Raising a lower bound with batches of operators: two C–H σ bonds and two lone pairs of [O=CH···H···AlH₂]⁻ with H1 1.22 Å from C and 1.95 Å from Al

The reacting complex [O=CH···H···AlH₂]⁻, with H1 1.22 Å from C and 1.95 Å from Al, in a straight line. Bond lengths in Å: C–H4 1.10. We keep 8 electrons in 6 atom-centred combinations of RHF/6-31G orbitals, and freeze the other 24. They are 1 = sp(C→H4), 2 = s(H4), 3 = sp(Al), 4 = p(O), 5 = s(H1), 6 = sp(C→H1).

Let a_p and b_p remove an up and a down electron from orbital p, and E_pq = a_p†a_q + b_p†b_q. Then H = Σ h_pq E_pq + ½ Σ (pq|rs) (E_pq E_rs − δ_qr E_ps) is defined by these rounded integrals, with h_pq = h_qp and (pq|rs) = (qp|rs) = (rs|pq). Any others are set to zero. That can drop small repulsion integrals, apart from their mean field, which we add to h. With that and the rounding, this H is only a model of the active space. Energies are in millihartree.
h11 = −2963, h22 = −2213, h33 = −1565, h44 = −2591, h55 = −2415, h66 = −3022, h12 = −376, h13 = −5, h14 = 124, h16 = −81, h23 = −14, h24 = −25, h25 = −35, h26 = −137, h35 = −202, h36 = 31, h45 = 27, h46 = −107, h56 = −342
(11|11) = 812, (11|22) = 485, (11|33) = 188, (11|44) = 365, (11|55) = 355, (11|66) = 636, (22|22) = 795, (22|33) = 160, (22|44) = 243, (22|55) = 247, (22|66) = 364, (33|33) = 366, (33|44) = 154, (33|55) = 326, (33|66) = 221, (44|44) = 809, (44|55) = 240, (44|66) = 342, (55|55) = 883, (55|66) = 489, (66|66) = 801
(12|12) = 13, (15|15) = 6, (16|16) = 61, (26|26) = 6, (35|35) = 8, (56|56) = 11
(11|13) = 9, (11|14) = 18, (11|15) = 23, (11|16) = 23, (11|23) = −6, (11|24) = −5, (11|26) = 11, (11|36) = 5, (11|56) = −20, (22|12) = 22, (22|14) = 8, (22|15) = 13, (22|16) = 32, (22|23) = −10, (22|24) = −8, (22|26) = −21, (22|56) = −6, (33|15) = −8, (33|23) = −5, (33|26) = 6, (33|35) = 10, (44|12) = −10, (44|14) = 8, (44|15) = 10, (44|16) = −36, (44|24) = −11, (44|26) = 11, (44|34) = −7, (44|45) = 10, (44|56) = −7, (55|12) = −10, (55|15) = −27, (55|25) = −6, (55|26) = 17, (55|35) = −8, (55|45) = 5, (55|46) = −8, (66|12) = −23, (66|13) = 8, (66|14) = 9, (66|16) = 8, (66|26) = 25, (66|35) = −6, (66|46) = −13
(12|16) = 9, (14|16) = 5, (16|26) = −7

E₀ is the lowest energy of this finite-basis H for 8 electrons with total spin 0. ⟨H⟩ is linear in the moments γ_pq = ⟨E_pq⟩ and Γ(pq|rs) = ⟨E_pq E_rs⟩ − δ_qr γ_ps, the spin-free one- and two-electron reduced density matrices (RDMs). As H is real, we can take the state to be real, with γ_pq = γ_qp and Γ(pq|rs) = Γ(rs|pq) = Γ(qp|sr). Minimizing ⟨H⟩ over all values of the moments that meet a chosen set of necessary conditions is a semidefinite program, and gives a lower bound (the variational 2-RDM method, or bootstrap).

Our operators are the excitations E_pq, the triplet excitations M_pq = √6 b_p†a_q, the singlet pairs S_pq = b_q a_p + b_p a_q, the triplet pairs T_pq = √6 a_q a_p, the hole pairs S† and T†, and c_p = √2 a_p and c†. The square roots only clear fractions. Averaging a state over all directions of its spin leaves γ and Γ unchanged, so we always do so, for trial states too. Then γ and Γ determine the averages of our operators' products.

The N-representability conditions that we impose are:
- Sum rules, two for the number of electrons and one for the total spin: Σ γ_pp = 8, Σ_r Γ(pq|rr) = 7γ_pq and Σ_r Γ(pr|rq) = −2γ_pq.
- Box bounds: 0 ≤ γ_pp ≤ 2, 0 ≤ Γ(pp|qq) ≤ 4, and any other γ is within ±1 and Γ within ±2.
- ⟨A†A⟩ ≥ 0 for each single operator A above.
- The square O†O has ⟨O†O⟩ ≥ 0 for every real combination O of the operators in a chosen basis, so that their moment matrix ⟨A†B⟩ is positive semidefinite. It has a block for each type of operator, and the constant 1 counts as type E. Complete blocks give the P (S, T), Q (S†, T†) and G (E, M) conditions.

This H is small enough to diagonalize, so we do that first. To make a trial state, we take the main kets of the exact lowest state, and optimize and round their amplitudes. This trial state, which we don't normalize, gives an upper bound. In its kets, pq creates the singlet pair a_p†b_q† + a_q†b_p†, and pp creates a_p†b_p†.
ψ = 100|12 33 44 66⟩ + 88|12 33 44 56⟩ + 85|11 33 44 66⟩ + 81|22 33 44 66⟩ + 80|11 33 44 56⟩ + 65|22 33 44 56⟩ + 50|11 33 44 55⟩ + 50|12 33 44 55⟩ + 45|12 35 44 66⟩ + 40|22 35 44 66⟩ + 36|11 35 44 66⟩ − 35|12 36 44 55⟩ + 35|22 33 44 55⟩ − 30|11 36 44 55⟩ − 28|22 36 44 55⟩ + 26|11 24 33 66⟩ + 24|11 24 33 56⟩ − 22|12 33 45 66⟩ − 22|14 22 33 66⟩ − 20|14 22 33 56⟩ − 19|11 33 45 66⟩ − 16|25 33 44 66⟩ + 15|11 24 33 55⟩ − 15|22 33 45 66⟩ + 14|12 44 55 66⟩ − 14|15 33 44 66⟩ + 14|22 44 55 66⟩ + 13|12 33 46 55⟩ + 12|11 33 46 55⟩ − 12|14 22 35 66⟩ + 11|11 24 35 66⟩ + 11|11 44 55 66⟩ − 11|14 22 33 55⟩ − 10|11 24 36 55⟩ + 9|11 23 44 56⟩ + 9|11 23 44 66⟩ − 9|13 22 44 66⟩ + 8|14 22 36 55⟩ + 8|22 33 46 55⟩ + 7|11 23 44 55⟩ + 7|12 34 55 66⟩ − 7|13 22 44 56⟩ + 7|16 33 44 55⟩ + 7|26 33 44 55⟩ + 6|11 34 55 66⟩ + 6|22 34 55 66⟩ + 5|23 44 55 66⟩ + 4|11 22 33 56⟩ + 4|11 22 33 66⟩ + 4|11 24 55 66⟩ − 4|11 25 33 66⟩ − 4|13 22 44 55⟩ + 4|13 44 55 66⟩ − 4|14 22 55 66⟩ − 4|15 24 33 66⟩ − 3|11 22 33 44⟩ + 3|11 25 44 66⟩ + 3|11 26 33 55⟩ − 3|11 26 44 55⟩ + 3|15 22 33 66⟩ − 3|15 22 44 66⟩ − 3|16 22 33 44⟩ + 3|16 24 33 55⟩ + 2|11 22 33 55⟩ − 2|11 22 34 56⟩ − 2|11 22 34 66⟩ − 2|11 22 35 44⟩ + 2|11 22 35 66⟩ − 2|11 22 36 55⟩ − 2|11 23 45 66⟩ − 2|15 22 33 44⟩ − 2|16 22 33 55⟩ + 2|16 22 44 55⟩ + 2|16 25 33 44⟩ + |11 23 55 66⟩ − |11 26 34 55⟩ + |12 33 55 66⟩ − |15 22 34 66⟩
Its energy is U ≈ −11971.476, and its correlation energy, counted from the determinant of its most occupied natural orbitals, is 31. The orbitals hold 1.09, 0.98, 1.80, 1.90, 0.88 and 1.35 electrons. By the gap we mean U minus the lower bound, and by a gain or loss a rise or fall of the lower bound. We also solve with complete blocks beforehand, and use that bound and E₀ to judge our progress and decide when to stop.

We start from 36 operators, and add 51 by a quick search that, after each solve, takes the candidate with the highest estimated gain per operator. That gives this basis:
Complete blocks: S, T, c†
Block E: E11, E12, E21, E22, E33, E66
Block M: M15, M25, M31, M33, M35, M36, M42, M44, M45, M46, M56, M61, M65
Block S†: all but S13†, S15†, S25† and S44†
Block T†: all but T13†, T23†, T24†, T25†, T34† and T56†
The bound is then −12006.7.

For a large molecule, one solve for each operator is too slow, so here we add batches of up to 5. A candidate is an operator or small group that would give its block a negative eigenvalue at the minimizer, and its square is that of the lowest eigenvector. In each round we shortlist up to 80 candidates, by cheap estimates that use ψ. Choices are made before rounding, and ties or very near ties are broken arbitrarily. Gains, losses and computed bounds follow from the rounded gaps, so a very small gain or loss shows as zero. Moments, matrix entries, weights and other diagnostics are each rounded from unrounded values, so they can disagree in the last digits, or show as zero when small. Numbers are computed in floating point unless they are called proved. Proved bounds are rounded outwards, and the windows between them come from the printed numbers, as do percentages. By the minimizer we mean the optimal moments, taken near their analytic centre if they aren't unique.

If a square averages to −v at the minimizer, forcing it up to zero should raise the bound by about kv²/2, where k is its stiffness. A new operator often gains more than that, since it allows other squares too. One extra solve gives the stiffness of every square: 1/k = gᵀ(∇²Φ)⁻¹g, where g is the gradient of that average with respect to the independent moments, and Φ = −μ Σ log det is the interior-point solver's barrier, summed over the blocks and scalar inequalities, at the central path's point with μ = gap/200.

Candidates can overlap, if they push the minimizer the same way. With C_ij = g_iᵀ(∇²Φ)⁻¹g_j, the overlap of two is C_ij/√(C_ii C_jj), and a batch's joint estimate is the maximum of w·v − wᵀCw/2 over weights w ≥ 0. We fill batches in several ways: by violation per operator, by estimate per operator, by whatever adds most to the joint estimate per operator, and by estimate within each of the two most promising blocks, if that gives a full batch that is new. To offset the factors √6, we divide the violations in blocks M, T and T† by 3 before comparing them. We then solve again for each batch and keep the best. The gains of single candidates and pairs are shown only for comparison, and the pairs are mostly those with the lowest and highest overlaps.

The dual solution is a certificate: it writes ⟨H⟩ as the bound plus nonnegative terms, such as weighted squares. A term's slack is its value in ψ, so the slacks add up to the gap and show where the bound, or ψ, falls short. In a tight certificate, an operator's square can therefore have a large weight only if the operator nearly annihilates ψ. A certificate's split into squares isn't unique, so squares that we quote in different places can come from different splits.

Round 1. The gap is 35.2.
Slack in each block or other part of the certificate, leaving out any that rounds to zero: single operators 2.1, E 3.8, M 2.7, S 10.1, S† 5.3, T 6.2, T† 2.1, c† 2.9.
Terms with most slack, taking at most one from each block: the square of E22 − 0.89 E11 + 0.8 E12 − 0.63 E21 + … with weight 98 has 3.8; the square of T16 − 0.61 T26 − 0.41 T15 + 0.27 T46 + … with weight 15 has 3.0; the square of S56 − 0.68 S55 − 0.62 S66 + 0.47 S12 + … with weight 61 has 2.9.
The off-diagonal moments that lower the minimizer's energy most, relative to ψ, are γ14 = −0.289 (−0.258 in ψ; coefficient 248 in ⟨H⟩, counting every term with this moment), γ26 = 0.078 (0.062 in ψ; coefficient −274 in ⟨H⟩) and Γ(16|44) = 0.17 (0.11 in ψ; coefficient −72 in ⟨H⟩).
The candidates in any of the batches:
add | lowest eigenvector of the enlarged matrix | eigenvalue −v | eigenvector's square in ψ | k | kv²/2 | gain
E35 | 0.6 E35 + 0.4 E11 − 0.4 E22 − 0.3 E12 + … | −0.25 | 0.033 | 24 | 0.8 | 0.7
E36 | 0.7 E36 + 0.4 E21 + 0.4 E11 − 0.4 E22 + … | −0.34 | 0.035 | 17 | 1.0 | 0.8
E65 | 0.6 E22 + 0.4 E65 − 0.4 E11 − 0.4 E66 + … | −0.049 | 0.024 | 850 | 1.0 | 2.7
M12 | 0.5 M36 − 0.4 M45 + 0.4 M31 − 0.4 M12 + … | −0.19 | 0.081 | 42 | 0.8 | 0.9
M16 | 0.8 M46 + 0.4 M36 − 0.3 M16 − 0.1 M45 + … | −0.070 | 0.0084 | 530 | 1.3 | 2.4
M32 | 0.8 M32 − 0.4 M61 − 0.3 M42 + 0.2 M36 + … | −0.32 | 0.035 | 29 | 1.5 | 2.8
M55 | 0.6 M65 + 0.5 M55 − 0.3 M46 + 0.3 M35 + … | −0.086 | 0.021 | 250 | 0.9 | 3.2
M66 | 0.6 M66 + 0.6 M56 + 0.3 M31 + 0.3 M46 + … | −0.091 | 0.022 | 260 | 1.1 | 2.8
S44† | 0.7 S44† + 0.3 S16† − 0.3 S56† − 0.3 S66† + … | −0.39 | 0.009 | 3.4 | 0.3 | 3.3
T13† | 0.7 T13† + 0.4 T26† + 0.3 T15† + 0.2 T16† + … | −0.74 | 0.021 | 5.1 | 1.4 | 4.5
T23† | 0.7 T23† − 0.5 T16† − 0.3 T26† − 0.2 T15† + … | −0.74 | 0.018 | 4.8 | 1.3 | 1.9
T24† | 0.8 T24† + 0.3 T15† − 0.3 T45† + 0.3 T16† + … | −0.40 | 0.005 | 13 | 1.0 | 2.6
T25† | 0.6 T25† − 0.4 T16† − 0.3 T12† + 0.3 T35† + … | −0.32 | 0.028 | 18 | 0.9 | 3.3
T56† | 0.7 T56† − 0.5 T15† + 0.3 T26† − 0.2 T12† + … | −0.17 | 0.009 | 120 | 1.7 | 2.4
Some pairs of them:
one | other | overlap | gain from both
E35 | E36 | 0.84 | 1.3
E35 | M55 | −0.14 | 4.2
E36 | T23† | 0.86 | 2.3
M12 | T56† | 0.09 | 2.8
The batches:
filled by | candidates | sum of estimates | joint estimate | gain
most violated | S44†; E36; E35; T13†; T23† | 4.8 | 2.2 | 9.4
highest estimates | T56†; M32; T13†; M16; T23† | 7.2 | 4.7 | 9.8
best joint estimate | T56†; M32; M16; M55; E65 | 6.4 | 5.6 | 13.6
block T† only | T56†; T13†; T23†; T24†; T25† | 6.3 | 4.5 | 10.0
block M only | M32; M16; M66; M55; M12 | 5.6 | 4.3 | 13.8
We keep M12, M16, M32, M55 and M66. To see why M46 and M16 go together, note that M46|11 24 33 66⟩ = M16|12 33 44 66⟩. These kets have amplitudes 26 and 100 in ψ, so they cancel in M46 − 0.26 M16. Its square averages to 0.061 in ψ, against 0.21 for M46 alone. The new certificate has M16 in the square of M46 − 0.27 M16 + 0.18 M36 + 0.17 M66 + …, with weight 151.

Round 2. The gap is 21.43.
Slack by part: single operators 0.8, E 2.6, M 3.4, S 6.4, S† 3.3, T 2.1, T† 1.5, c† 1.3.
Off the diagonal, the energy is lowered most by γ26 = 0.089 (0.062 in ψ; coefficient −274 in ⟨H⟩), γ14 = −0.273 (−0.258 in ψ; coefficient 248 in ⟨H⟩), Γ(26|55) = −0.01 (0.07 in ψ; coefficient 34 in ⟨H⟩) and Γ(15|22) = −0.15 (−0.05 in ψ; coefficient 26 in ⟨H⟩).
The candidates in any of the batches:
add | eigenvector | −v | in ψ | k | kv²/2 | gain
E36, E41 | 0.7 E41 − 0.7 E36 + 0.2 E66 − 0.1 E11 + … | −0.36 | 0.032 | 9.4 | 0.61 | 0.67
E65 | 0.6 E22 − 0.4 E11 + 0.4 E12 + 0.4 E65 + … | −0.037 | 0.020 | 1000 | 0.68 | 1.52
M13 | 0.6 M15 − 0.3 M35 + 0.3 M44 − 0.3 M13 + … | −0.072 | 0.042 | 150 | 0.39 | 0.81
M26 | 0.5 M26 + 0.5 M65 + 0.4 M16 − 0.3 M45 + … | −0.12 | 0.034 | 65 | 0.47 | 2.51
M43 | 0.7 M43 + 0.4 M25 + 0.4 M16 + 0.2 M15 + … | −0.31 | 0.10 | 11 | 0.53 | 0.68
M51 | 0.5 M61 + 0.5 M51 + 0.4 M32 − 0.3 M31 + … | −0.14 | 0.031 | 38 | 0.37 | 1.61
M62 | 0.5 M32 − 0.5 M62 − 0.3 M42 + 0.3 M33 + … | −0.085 | 0.024 | 220 | 0.79 | 1.34
S13† | 0.7 S13† − 0.4 S46† + 0.3 S14† + 0.3 S24† + … | −0.18 | 0.003 | 32 | 0.52 | 2.25
S15† | 0.6 S15† − 0.4 S45† + 0.4 S16† + 0.3 S11† + … | −0.11 | 0.005 | 130 | 0.79 | 2.67
S44† | 0.7 S44† + 0.3 S16† − 0.2 S56† − 0.2 S66† + … | −0.34 | 0.007 | 3.8 | 0.22 | 3.05
T13† | 0.7 T13† − 0.6 T46† − 0.3 T45† + 0.2 T15† + … | −0.89 | 0.002 | 1.4 | 0.55 | 2.48
T23† | 0.6 T23† − 0.5 T12† + 0.4 T36† − 0.2 T26† + … | −0.15 | 0.022 | 34 | 0.38 | 0.71
T24† | 0.7 T24† + 0.5 T12† − 0.4 T14† − 0.3 T45† + … | −0.15 | 0.002 | 50 | 0.56 | 0.62
T25† | 0.6 T25† + 0.3 T26† − 0.3 T16† − 0.3 T12† + … | −0.30 | 0.024 | 27 | 1.2 | 2.21
T56† | 0.7 T56† + 0.4 T26† − 0.3 T12† − 0.3 T15† + … | −0.12 | 0.011 | 81 | 0.58 | 1.86
Some pairs of them:
one | other | overlap | gain from both
E36, E41 | M43 | 0.77 | 0.96
E36, E41 | T13† | 0.94 | 2.59
S13† | S44† | 0.05 | 4.71
S13† | T13† | −0.14 | 4.07
The batches:
filled by | candidates | sum of estimates | joint estimate | gain
most violated | S44†; T13†; S13†; E36, E41 | 1.90 | 1.4 | 6.21
highest estimates | T25†; M62; S15†; E65; T24† | 4.02 | 2.7 | 5.61
best joint estimate | T25†; T13†; S13†; S15†; T24† | 3.62 | 3.5 | 7.19
block T† only | T25†; T24†; T56†; T13†; T23† | 3.27 | 2.4 | 6.01
block M only | M62; M43; M26; M51; M13 | 2.55 | 1.8 | 5.32
We keep S13†, S15†, T13†, T24† and T25†. Note that S45†|11 24 33 66⟩ = S15†|12 33 44 66⟩. These kets have amplitudes 26 and 100 in ψ, so they cancel in S45† − 0.26 S15†. Its square averages to 0.036 in ψ, against 0.081 for S45† alone. The new certificate has S15† in the square of S45† − 0.7 S15† + 0.63 S56† − 0.49 S46† + …, with weight 38, and its cross terms with S15† supply 53 of the coefficient 248 of γ14 in ⟨H⟩.

Round 3. The gap is 14.24.
Slack by part: single operators 1.0, E 2.0, M 2.5, S 2.6, S† 2.5, T 1.2, T† 2.0, c† 0.4.
The candidates in any of the batches:
add | eigenvector | −v | in ψ | k | kv²/2 | gain
E26 | 0.6 E22 − 0.5 E11 + 0.4 E12 − 0.05 E26 + … | −0.0019 | 0.0057 | 130000 | 0.23 | 0.43
E42 | 0.6 E42 − 0.5 E12 − 0.4 E22 + 0.4 E11 + … | −0.0060 | 0.012 | 9400 | 0.17 | 0.52
E51 | 0.6 E22 − 0.5 E11 + 0.4 E12 + 0.07 E51 + … | −0.0028 | 0.0070 | 57000 | 0.22 | 0.49
E56 | 0.6 E22 + 0.5 E12 − 0.4 E11 − 0.1 E56 + … | −0.0031 | 0.0071 | 43000 | 0.21 | 0.47
E61 | 0.6 E22 − 0.5 E11 + 0.4 E12 − 0.07 E61 + … | −0.0018 | 0.0053 | 130000 | 0.21 | 0.43
E65 | 0.6 E22 − 0.5 E11 + 0.5 E12 + 0.2 E65 + … | −0.0049 | 0.0078 | 14000 | 0.17 | 0.44
M11 | 0.5 M45 − 0.4 M11 − 0.3 M44 + 0.3 M42 + … | −0.022 | 0.0088 | 1300 | 0.31 | 0.49
M21 | 0.5 M45 + 0.4 M21 − 0.3 M44 − 0.3 M55 + … | −0.055 | 0.011 | 120 | 0.18 | 0.95
M22 | 0.5 M45 + 0.5 M12 + 0.5 M22 + 0.3 M32 + … | −0.034 | 0.011 | 680 | 0.39 | 0.49
M26 | 0.4 M66 + 0.4 M26 + 0.4 M65 + 0.3 M56 + … | −0.025 | 0.016 | 1200 | 0.38 | 1.00
M54, M64 | 0.5 M64 + 0.5 M46 + 0.4 M54 + 0.4 M45 + … | −0.32 | 0.018 | 0.15 | 0.01 | 0.60
M62 | 0.5 M32 + 0.5 M35 − 0.5 M62 + 0.3 M55 + … | −0.031 | 0.017 | 440 | 0.21 | 0.44
S25† | 0.6 S25† − 0.4 S14† + 0.3 S33† − 0.3 S24† + … | −0.058 | 0.0088 | 92 | 0.15 | 1.42
S44† | 0.7 S44† + 0.4 S16† − 0.3 S66† − 0.3 S56† + … | −0.27 | 0.004 | 0.43 | 0.02 | 1.23
T34† | 0.7 T34† + 0.3 T26† + 0.3 T45† + 0.3 T16† + … | −0.11 | 0.003 | 0.25 | <0.01 | 0.72
T56† | 0.7 T56† + 0.5 T13† − 0.2 T25† + 0.2 T14† + … | −0.069 | 0.0094 | 100 | 0.24 | 1.21
Some pairs of them:
one | other | overlap | gain from both
E42 | E65 | −0.24 | 1.19
E61 | S44† | −0.01 | 1.64
M11 | M22 | 0.93 | 0.49
M21 | S25† | 0.84 | 1.94
The batches:
filled by | candidates | sum of estimates | joint estimate | gain
most violated | S44†; S25†; M54, M64; T34† | 0.18 | 0.17 | 3.44
highest estimates | M22; M26; M11; T56†; E26 | 1.55 | 0.85 | 2.42
best joint estimate | M22; M62; M26; E42; E65 | 1.32 | 1.4 | 3.35
block M only | M22; M26; M11; M62; M21 | 1.47 | 1.1 | 2.71
block E only | E26; E51; E61; E56; E65 | 1.04 | 0.65 | 1.37
We keep M54, M64, S25†, S44† and T34†. The operator M54 + 1.3 M64 puts an electron into the bonding combination of s(H1) and sp(C→H1), φ5 + 1.3φ6 (where φ_p is orbital p), which already holds 1.98 electrons. So its square averages to only 0.12 in ψ, against 3.2 for M54 alone. The new certificate has M54 in the square of M66 + 0.54 M56 − 0.37 M36 − 0.2 M64 − 0.15 M54 + …, with weight 50, and its cross terms with M54 supply −5.9 of the coefficient −14 of Γ(44|56) in ⟨H⟩.

Round 4. The gap is 10.80.
Terms with most slack: the square of E22 − 0.9 E11 + 0.81 E12 − 0.74 E21 + … with weight 142 has 1.8; the square of S55 + 0.79 S16 − 0.65 S35 − 0.44 S15 + … with weight 43 has 1.1.
The candidates in any of the batches:
add | eigenvector | −v | in ψ | k | kv²/2 | gain
E16 | 0.6 E22 − 0.5 E11 + 0.5 E12 + 0.05 E16 + … | −0.0013 | 0.0047 | 250000 | 0.21 | 0.35
E26 | 0.6 E22 − 0.5 E11 + 0.4 E12 − 0.05 E26 + … | −0.0020 | 0.0053 | 150000 | 0.30 | 0.48
E41 | 0.5 E22 − 0.5 E11 + 0.4 E12 + 0.2 E41 + … | −0.0018 | 0.0051 | 110000 | 0.18 | 0.42
E42 | 0.6 E42 − 0.5 E12 − 0.4 E22 + 0.4 E11 + … | −0.0052 | 0.0090 | 18000 | 0.24 | 0.64
E54 | 0.6 E22 − 0.5 E11 + 0.5 E12 − 0.08 E54 + … | −0.0069 | 0.0083 | 10000 | 0.24 | 0.62
E55, E65 | 0.6 E11 − 0.5 E65 − 0.4 E55 + 0.4 E21 + … | −0.018 | 0.011 | 2400 | 0.39 | 0.44
E64 | 0.6 E22 − 0.5 E11 + 0.5 E12 + 0.1 E64 + … | −0.0079 | 0.0090 | 9100 | 0.28 | 0.70
M21 | 0.4 M35 − 0.4 M21 − 0.3 M56 + 0.3 M44 + … | −0.019 | 0.0065 | 1200 | 0.22 | 0.31
M26 | 0.5 M35 + 0.4 M26 + 0.4 M65 + 0.3 M66 + … | −0.014 | 0.017 | 3000 | 0.29 | 0.51
M51 | 0.5 M66 + 0.5 M56 − 0.4 M51 − 0.3 M61 + … | −0.012 | 0.011 | 3600 | 0.26 | 0.62
M52 | 0.4 M52 + 0.4 M36 − 0.4 M56 − 0.4 M66 + … | −0.020 | 0.014 | 960 | 0.19 | 0.43
M63 | 0.5 M65 − 0.4 M63 − 0.4 M36 − 0.4 M66 + … | −0.013 | 0.0088 | 3300 | 0.28 | 0.66
T23† | 0.7 T23† − 0.4 T35† − 0.3 T45† + 0.3 T36† + … | −0.032 | 0.0073 | 240 | 0.12 | 0.32
T56† | 0.7 T56† + 0.4 T13† − 0.4 T25† + 0.3 T24† + … | −0.047 | 0.012 | 170 | 0.19 | 1.20
Some pairs of them:
one | other | overlap | gain from both
E16 | E26 | 0.92 | 0.55
E26 | E64 | −0.04 | 1.19
E54 | E64 | 0.98 | 0.74
E55, E65 | M52 | −0.14 | 0.92
The batches:
filled by | candidates | sum of estimates | joint estimate | gain
most violated | T56†; T23†; E55, E65; E64 | 0.98 | 1.0 | 2.86
highest estimates | M26; M63; E64; E26; M51 | 1.41 | 1.2 | 2.50
best joint estimate | M26; E64; M21; E41; M63 | 1.25 | 1.3 | 2.37
block M only | M26; M63; M51; M21; M52 | 1.24 | 0.82 | 1.69
block E only | E64; E26; E42; E54; E16 | 1.27 | 0.70 | 1.62
We keep E55, E64, E65, T23† and T56†.

Round 5. The gap is 7.94.
Terms with most slack: the square of E22 − 0.84 E11 + 0.79 E12 − 0.72 E21 + … with weight 165 has 1.2; the square of T56† + 0.83 T46† + 0.53 T36† + 0.39 T34† + … with weight 52 has 0.7.
Off the diagonal, the energy is lowered most by γ26 = 0.069 (0.062 in ψ; coefficient −274 in ⟨H⟩), γ14 = −0.265 (−0.258 in ψ; coefficient 248 in ⟨H⟩), γ46 = 0.1445 (0.1413 in ψ; coefficient −214 in ⟨H⟩) and γ23 = 0.147 (0.124 in ψ; coefficient −28 in ⟨H⟩).
The candidates in any of the batches:
add | eigenvector | −v | in ψ | k | kv²/2 | gain
E26 | 0.6 E22 + 0.5 E12 − 0.3 E21 − 0.05 E26 + … | −0.0014 | 0.0044 | 110000 | 0.11 | 0.28
E35, E36 | 0.5 E36 − 0.4 E35 + 0.4 E65 − 0.4 E11 + … | −0.010 | 0.0045 | 9500 | 0.48 | 0.82
E36 | 0.5 E36 − 0.4 E11 + 0.4 E55 + 0.4 E65 + … | −0.0064 | 0.0062 | 20000 | 0.41 | 0.43
E41 | 0.5 E11 − 0.5 E65 − 0.5 E41 − 0.5 E55 + … | −0.0039 | 0.010 | 19000 | 0.14 | 0.19
E56 | 0.6 E55 + 0.5 E65 − 0.4 E66 − 0.3 E56 + … | −0.010 | 0.0052 | 22000 | 1.1 | 1.32
E63 | 0.6 E65 − 0.5 E11 − 0.4 E66 − 0.3 E63 + … | −0.0047 | 0.011 | 21000 | 0.23 | 0.19
M11 | 0.4 M56 − 0.4 M11 + 0.4 M12 − 0.3 M44 + … | −0.015 | 0.0045 | 5400 | 0.61 | 0.58
M21 | 0.5 M56 + 0.4 M66 + 0.3 M21 − 0.3 M44 + … | −0.019 | 0.0060 | 4500 | 0.81 | 0.80
M22 | 0.5 M12 + 0.5 M22 + 0.4 M56 + 0.3 M32 + … | −0.019 | 0.0053 | 3400 | 0.61 | 0.58
M41 | 0.6 M41 − 0.4 M56 − 0.4 M66 + 0.2 M55 + … | −0.0084 | 0.0042 | 9800 | 0.35 | 0.41
M52 | 0.5 M56 + 0.4 M66 − 0.3 M52 − 0.3 M33 + … | −0.0068 | 0.0083 | 7300 | 0.17 | 0.24
Some pairs of them:
one | other | overlap | gain from both
E63 | M11 | −0.11 | 0.81
E63 | M52 | 0.11 | 0.41
M11 | M22 | 0.92 | 0.58
M11 | M41 | 0.60 | 0.67
The batches:
filled by | candidates | sum of estimates | joint estimate | gain
most violated | E56; E36; M21; M22; M11 | 3.54 | 2.2 | 2.22
highest estimates | E56; M21; M22; M11; E36 | 3.54 | 2.2 | 2.22
best joint estimate | E56; M21; M22; E35, E36 | 3.00 | 2.4 | 2.45
block E only | E56; E36; E63; E41; E26 | 1.99 | 1.2 | 2.00
block M only | M21; M22; M11; M41; M52 | 2.55 | 1.1 | 1.28
We keep E35, E36, E56, M21 and M22. The operator E56 − 1.3 E55 takes an electron from the antibonding combination of sp(C→H1) and s(H1), φ6 − 1.3φ5, which holds only 0.25 electrons. So its square averages to only 0.49 in ψ, against 1.5 for E56 alone. The new certificate has E56 in the square of E65 + 0.88 E55 − 0.78 E66 − 0.55 E56 + …, with weight 101.

Round 6. The gap is 5.49.
Terms with most slack: the square of E65 − 0.92 E66 + 0.81 E55 − 0.79 E11 + … with weight 83 has 0.8; the square of T56† + T12† + 0.18 T34† − 0.15 T15† + … with weight 103 has 0.5; the square of S66† + 0.89 S56† − 0.86 S14† + 0.78 S24† + … with weight 34 has 0.40.
The candidates in any of the batches:
add | eigenvector | −v | in ψ | k | kv²/2 | gain
E14, E16 | 0.4 E65 − 0.4 E11 + 0.3 E55 − 0.3 E56 + … | −0.0016 | 0.0015 | 150000 | 0.19 | 0.36
E15 | 0.5 E35 − 0.4 E65 + 0.3 E11 − 0.09 E15 + … | −0.0018 | 0.0019 | 82000 | 0.13 | 0.27
E31, E32 | 0.5 E32 − 0.5 E31 − 0.4 E65 + 0.4 E66 + … | −0.0055 | 0.0029 | 7000 | 0.11 | 0.18
E32, E42 | 0.6 E42 − 0.3 E65 + 0.3 E32 − 0.3 E12 + … | −0.0049 | 0.0021 | 22000 | 0.26 | 0.41
E45 | 0.5 E35 − 0.4 E65 − 0.4 E45 + 0.3 E11 + … | −0.0033 | 0.0020 | 31000 | 0.17 | 0.39
E63 | 0.5 E66 − 0.4 E65 − 0.4 E36 + 0.2 E63 + … | −0.0024 | 0.0016 | 120000 | 0.35 | 0.46
M23 | 0.5 M32 − 0.4 M35 + 0.3 M66 + 0.2 M23 + … | −0.0057 | 0.010 | 2700 | 0.04 | 0.09
M43 | 0.5 M35 + 0.4 M43 − 0.4 M66 + 0.3 M65 + … | −0.0034 | 0.0039 | 7900 | 0.05 | 0.09
M52 | 0.5 M56 + 0.4 M65 − 0.3 M33 − 0.3 M52 + … | −0.0031 | 0.0059 | 9400 | 0.05 | 0.10
M62 | 0.5 M22 − 0.4 M35 + 0.3 M42 + 0.3 M62 + … | −0.0035 | 0.0043 | 12000 | 0.07 | 0.11
M63 | 0.6 M65 + 0.4 M35 − 0.4 M36 − 0.2 M63 + … | −0.0026 | 0.0037 | 19000 | 0.06 | 0.12
Some pairs of them:
one | other | overlap | gain from both
E14, E16 | E15 | 0.68 | 0.40
E15 | M63 | −0.13 | 0.46
M23 | M43 | 0.74 | 0.15
M23 | M52 | 0.23 | 0.18
The batches:
filled by | candidates | sum of estimates | joint estimate | gain
most violated | E45; E31, E32; E63; M23 | 0.67 | 0.47 | 0.78
highest estimates | E63; E45; E15; E32, E42 | 0.91 | 0.60 | 0.93
best joint estimate | E63; E32, E42; E14, E16 | 0.80 | 0.74 | 1.01
block M only | M62; M63; M52; M43; M23 | 0.27 | 0.17 | 0.47
We keep E14, E16, E32, E42 and E63.

Round 7. The gap is 4.48.
Slack by part: E 0.74, M 0.94, S 0.62, S† 1.32, T† 0.86.
The candidates in any of the batches:
add | eigenvector | −v | in ψ | k | kv²/2 | gain
E15, E26 | 0.5 E22 − 0.4 E16 − 0.4 E55 − 0.3 E26 + … | −0.0026 | 0.0021 | 56000 | 0.19 | 0.28
E23, E25, E52, E61 | 0.5 E61 − 0.5 E25 − 0.4 E16 + 0.4 E52 + … | −0.011 | 0.0066 | 6500 | 0.39 | 0.50
E23, E25, E61 | 0.6 E25 + 0.5 E16 + 0.4 E32 − 0.3 E61 + … | −0.0070 | 0.0063 | 11000 | 0.27 | 0.40
E24 | 0.5 E22 − 0.4 E11 − 0.4 E21 − 0.1 E24 + … | −0.00064 | 0.00072 | 350000 | 0.07 | 0.17
E53 | 0.5 E55 − 0.4 E22 + 0.4 E65 − 0.2 E53 + … | −0.0011 | 0.00082 | 72000 | 0.04 | 0.18
M13 | 0.5 M66 − 0.4 M35 + 0.4 M32 − 0.2 M13 + … | −0.0038 | 0.0059 | 6700 | 0.05 | 0.13
M23 | 0.5 M32 + 0.3 M66 + 0.3 M21 + 0.2 M23 + … | −0.0062 | 0.0093 | 4100 | 0.08 | 0.15
M43 | 0.5 M66 − 0.4 M43 − 0.4 M35 + 0.3 M32 + … | −0.0038 | 0.0043 | 9300 | 0.07 | 0.13
M62 | 0.5 M22 + 0.4 M12 + 0.4 M62 − 0.3 M55 + … | −0.0045 | 0.0053 | 9000 | 0.09 | 0.14
M63 | 0.7 M65 − 0.4 M66 − 0.3 M63 + 0.2 M35 + … | −0.0035 | 0.0041 | 12000 | 0.07 | 0.17
Some pairs of them:
one | other | overlap | gain from both
E53 | M23 | 0.06 | 0.31
E53 | M62 | −0.16 | 0.32
M13 | M23 | 0.87 | 0.18
M13 | M43 | 0.87 | 0.15
The batches:
filled by | candidates | sum of estimates | joint estimate | gain
most violated | E23, E25, E52, E61; M23 | 0.47 | 0.37 | 0.57
highest estimates | E15, E26; M62; M23; M63 | 0.43 | 0.29 | 0.53
best joint estimate | E15, E26; E24; E53; M62 | 0.39 | 0.41 | 0.78
block E only | E15, E26; E23, E25, E61 | 0.46 | 0.44 | 0.65
block M only | M62; M23; M63; M43; M13 | 0.36 | 0.17 | 0.38
We keep E15, E24, E26, E53 and M62. The operator E53 + 1.3 E63 puts an electron into the bonding combination of s(H1) and sp(C→H1), φ5 + 1.3φ6, which already holds 1.98 electrons. So its square averages to only 0.042 in ψ, against 1.2 for E53 alone. The new certificate has E53 in the square of E55 + 0.87 E65 − 0.6 E66 − 0.43 E63 − 0.33 E53 + …, with weight 116, and its cross terms with E53 supply −78 of the coefficient −404 of γ35 in ⟨H⟩.

Round 8. The gap is 3.70.
Terms with most slack: the square of M66 − 0.56 M44 + 0.5 M56 + 0.49 M21 + … with weight 30 has 0.37; the square of S66† + 0.69 S56† + 0.59 S24† − 0.48 S45† + … with weight 64 has 0.32; the square of T12† − 0.3 T26† − 0.14 T24† + 0.13 T56† + … with weight 189 has 0.27.
Off the diagonal, the energy is lowered most by γ26 = 0.067 (0.062 in ψ; coefficient −274 in ⟨H⟩), Γ(16|61) = −0.754 (−0.729 in ψ; coefficient 61 in ⟨H⟩), γ14 = −0.2613 (−0.2582 in ψ; coefficient 248 in ⟨H⟩) and Γ(16|16) = −0.017 (−0.005 in ψ; coefficient 61 in ⟨H⟩).
The candidates in any of the batches:
add | eigenvector | −v | in ψ | k | kv²/2 | gain
E13 | 0.6 E16 + 0.4 E42 − 0.4 E15 + 0.2 E13 + … | −0.0016 | 0.0034 | 41000 | 0.05 | 0.13
E23, E25, E52, E61 | 0.5 E61 − 0.5 E25 − 0.5 E16 + 0.3 E52 + … | −0.010 | 0.0064 | 6100 | 0.31 | 0.45
E23, E25, E61 | 0.5 E25 + 0.5 E16 + 0.4 E32 − 0.3 E61 + … | −0.0069 | 0.0058 | 11000 | 0.26 | 0.37
E41 | 0.6 E41 − 0.5 E35 + 0.3 E33 − 0.3 E11 + … | −0.0015 | 0.00085 | 50000 | 0.06 | 0.07
E46 | 0.6 E35 + 0.5 E46 − 0.3 E36 − 0.3 E33 + … | −0.00072 | 0.00071 | 100000 | 0.03 | 0.05
M14 | 0.6 M44 + 0.4 M12 − 0.3 M42 − 0.2 M14 + … | −0.0010 | 0.0027 | 52000 | 0.03 | 0.06
M24 | 0.6 M21 − 0.5 M22 + 0.3 M66 + 0.2 M24 + … | −0.0019 | 0.0044 | 26000 | 0.05 | 0.09
M51 | 0.6 M36 − 0.4 M32 + 0.3 M56 − 0.3 M51 + … | −0.0020 | 0.0031 | 19000 | 0.04 | 0.05
M52 | 0.4 M56 + 0.4 M65 + 0.3 M66 − 0.2 M52 + … | −0.0019 | 0.0034 | 18000 | 0.03 | 0.07
M53 | 0.5 M66 + 0.4 M32 + 0.4 M55 − 0.3 M53 + … | −0.0030 | 0.0039 | 11000 | 0.05 | 0.08
Some pairs of them:
one | other | overlap | gain from both
E23, E25, E61 | M52 | 0.27 | 0.40
E41 | E46 | 0.37 | 0.09
E46 | M24 | −0.17 | 0.15
M14 | M51 | 0.04 | 0.12
The batches:
filled by | candidates | sum of estimates | joint estimate | gain
most violated | E23, E25, E52, E61; E13 | 0.36 | 0.33 | 0.56
highest estimates | E23, E25, E61; E41; E13 | 0.37 | 0.30 | 0.52
best joint estimate | E23, E25, E61; M24; E46 | 0.34 | 0.37 | 0.51
block M only | M24; M53; M51; M52; M14 | 0.20 | 0.15 | 0.32
We keep E13, E23, E25, E52 and E61. The operator E23 + 1.1 E13 puts an electron into the bonding combination of s(H4) and sp(C→H4), φ2 + 1.1φ1, which already holds 1.97 electrons. So its square averages to only 0.057 in ψ, against 0.93 for E23 alone.

With 40 operators added, the bound is −11974.62 and the gap is 3.14. We stop here to keep the program small.

To judge what completing one block would gain, we can add up kv²/2 over the negative eigenvectors that it would have at the last minimizer:
block | lowest eigenvalue | Σ kv²/2 | gain
E | −0.0026 | 0.22 | 0.55
M | −0.0043 | 0.28 | 0.44
Completing every block, which gives all of P, Q and G, would leave a gap of 2.230. Adding the T1 and T2 conditions as well, ⟨O†O + OO†⟩ ≥ 0 for every cubic O, would leave 1.276.

The sum-of-squares certificate for the conditions that we chose, rounded to rational numbers and verified in exact arithmetic, proves E₀ ≥ −11974.63. These are some of its main squares:
weight | operator | slack
185 | E22 + 0.72 E12 − 0.59 E21 − 0.51 E11 + … | 0.20
132 | S35† + 0.68 S55† + 0.18 S56† − 0.17 S13† + … | 0.04
103 | E55 + 0.89 E65 − 0.73 E66 − 0.64 E11 + … | 0.21
47 | S12 − 0.62 S22 − 0.61 S11 − 0.32 S14 + … | 0.16
40 | M66 + 0.76 M55 + 0.48 M33 + 0.48 M32 + … | 0.25
35 | M22 + 0.67 M42 + 0.62 M44 − 0.6 M21 + … | 0.18
The operator E22 − 0.9 E21 takes an electron from the antibonding combination of s(H4) and sp(C→H4), φ2 − 0.9φ1, which holds only 0.09 electrons. So its square averages to only 0.12 in ψ, against 1.4 for E22 alone.

With the trial state, we have proved −11974.63 ≤ E₀ ≤ −11971.47, a window of 3.16, or 10% of ψ's correlation energy. Our earlier diagonalization gave E₀ ≈ −11972.75, so the lower bound is off by 1.88 and the upper by 1.28.